The hyperfine ground state of a quantum dot with 113 nuclei

A spin 1/2, S₁, has H = Σ A S₁·I (model values, MHz) with 1 × ²⁷Al (I = 5/2, A = 30), 1 × ⁷¹Ga (I = 3/2, A = 15), 1 × ⁷¹Ga (I = 3/2, A = 12), 4 × ⁷¹Ga (I = 3/2, A = 8), 6 × ¹¹⁵In (I = 9/2, A = 5), 50 × ⁷¹Ga (I = 3/2, A = 3) and 50 × ¹¹⁵In (I = 9/2, A = 1). Bound the lowest energy E₀.

Bounds are rounded outwards (lower ones down, upper ones up), term by term in the sums for δ and for the coupled state. Errors come from the printed bounds.

E₀ is at least the sum of the minima of H's parts, and for spins a ≤ b a dot product lies between −a(b+1) and ab. Nucleus by nucleus, E₀ ≥ −30×(1/2)×(5/2 + 1) − 15×(1/2)×(3/2 + 1) − 12×(1/2)×(3/2 + 1) − 4×8×(1/2)×(3/2 + 1) − 6×5×(1/2)×(9/2 + 1) − 50×3×(1/2)×(3/2 + 1) − 50×1×(1/2)×(9/2 + 1) = −533.75.

Call the groups' total spins S₂ to S₈. A star of bonds has no sign problem, so by Perron–Frobenius the ground state has each at its largest size, K = 5/2 for S₂, 3/2 for S₃, 3/2 for S₄, 4×3/2 = 6 for S₅, 6×9/2 = 27 for S₆, 50×3/2 = 75 for S₇ and 50×9/2 = 225 for S₈. Lieb–Mattis gives its total spin, S = |5/2 + 3/2 + 3/2 + 6 + 27 + 75 + 225 − 1/2| = 338. The collinear state gives E₀ ≤ −(1/2)×(30×5/2 + 15×3/2 + 12×3/2 + 8×6 + 5×27 + 3×75 + 1×225) = −374.25, and group by group E₀ ≥ −30×(1/2)×(5/2 + 1) − 15×(1/2)×(3/2 + 1) − 12×(1/2)×(3/2 + 1) − 8×(1/2)×(6 + 1) − 5×(1/2)×(27 + 1) − 3×(1/2)×(75 + 1) − 1×(1/2)×(225 + 1) = −411.25.

Slice the couplings into nested layers, each with one coupling to a sum of spins S(…):
  15 S₁·S₂ ≥ −15×(1/2)×(5/2 + 1) = −26.25
  3 S₁·S(2,3) ≥ −3×(1/2)×(4 + 1) = −7.5
  4 S₁·S(2,3,4) ≥ −4×(1/2)×(11/2 + 1) = −13
  3 S₁·S(2,3,4,5) ≥ −3×(1/2)×(23/2 + 1) = −18.75
  2 S₁·S(2…6) ≥ −2×(1/2)×(77/2 + 1) = −39.5
  2 S₁·S(2…7) ≥ −2×(1/2)×(227/2 + 1) = −114.5
  S₁·S(2…8) ≥ −1×(1/2)×(677/2 + 1) = −169.75
So E₀ ≥ −389.25.

For spin 1/2 and A > 0 the ground state has every group up and the central spin down, mixed with single flip-flops. Its energy is −ΣAK/2 − δ, where the secular equation reads δ = Σ A²K/(2ΣAK + 2δ − A). Here 2ΣAK = 1497 and A²K = 30²×5/2 = 2250, 15²×3/2 = 337.5, 12²×3/2 = 216, 8²×6 = 384, 5²×27 = 675, 3²×75 = 675, 1²×225 = 225. The right side falls with δ, so upper and lower bounds alternate, starting from half the largest A:
  δ ≤ 15 gives δ ≥ 2250/1497 + 337.5/1512 + 216/1515 + 384/1519 + 675/1522 + 675/1524 + 225/1526 ≥ 1.503 + 0.223 + 0.142 + 0.252 + 0.443 + 0.442 + 0.147 = 3.152
  δ ≥ 3.152 gives δ ≤ 2250/1473.304 + 337.5/1488.304 + 216/1491.304 + 384/1495.304 + 675/1498.304 + 675/1500.304 + 225/1502.304 ≤ 1.528 + 0.227 + 0.145 + 0.257 + 0.451 + 0.45 + 0.15 = 3.208
  δ ≤ 3.208 gives δ ≥ 2250/1473.416 + 337.5/1488.416 + 216/1491.416 + 384/1495.416 + 675/1498.416 + 675/1500.416 + 225/1502.416 ≥ 1.527 + 0.2267 + 0.1448 + 0.2567 + 0.4504 + 0.4498 + 0.1497 = 3.2051
  δ ≥ 3.2051 gives δ ≤ 2250/1473.4102 + 337.5/1488.4102 + 216/1491.4102 + 384/1495.4102 + 675/1498.4102 + 675/1500.4102 + 225/1502.4102 ≤ 1.5271 + 0.2268 + 0.1449 + 0.2568 + 0.4505 + 0.4499 + 0.1498 = 3.2058
So E₀ ≥ −(1497/4 + 3.2058) = −377.4558, and E₀ ≤ −377.4551.

From above, couple spins of sizes a and b to c (a ⊗ b → c), step by step. In a coupled state Sᵢ acts as gᵢS(X) (projection theorem), with g = 1 at first. Joining X to Y adds the energy G times the product S(X)·S(Y), where G = Σ A gᵢgⱼ over the bonds between them:
  Align S(2…7) to 227/2: g = 3/227 for spin 3/2, 5/227 for spin 5/2, 12/227 for spin 6, 54/227 for spin 27 and 150/227 for spin 75.
  S₁ with S(2…7), 1/2 ⊗ 227/2 → 113: product (12882 − 0.75 − 12995.75)/2 = −57.25, G = 30×(5/227) + 15×(3/227) + 12×(3/227) + 8×(12/227) + 5×(54/227) + 3×(150/227) = 1047/227, energy < −264.05; g scales by (0.75 − 57.25)/12882 = −1/228 and 229/228.
  S(1…7) with S₈, 113 ⊗ 225 → 338: product (114582 − 12882 − 50850)/2 = 25425, G = 1×(−1/228) = −1/228, energy −8475/76.
So E₀ ≤ −264.05 − 8475/76 < −375.56, with S = 338.

Diagonalizing 8 states certifies −377.4556 ≤ E₀ ≤ −377.4555 MHz. Measured from the upper end, and relative to the 3.2055 that it gains below the collinear state, the errors are 4876% for nuclei, 1054% for groups, 368% for layers, <0.01% for δ's lower bound on E₀ and 59% for the coupled state. At total Sᶻ = 338, ⟨Sᶻ⟩ ≈ −0.496 for S₁, 2.498 for S₂, 1.500 for S₃, 1.500 for S₄, 6.000 for S₅, 26.999 for S₆, 74.999 for S₇ and 225.000 for S₈.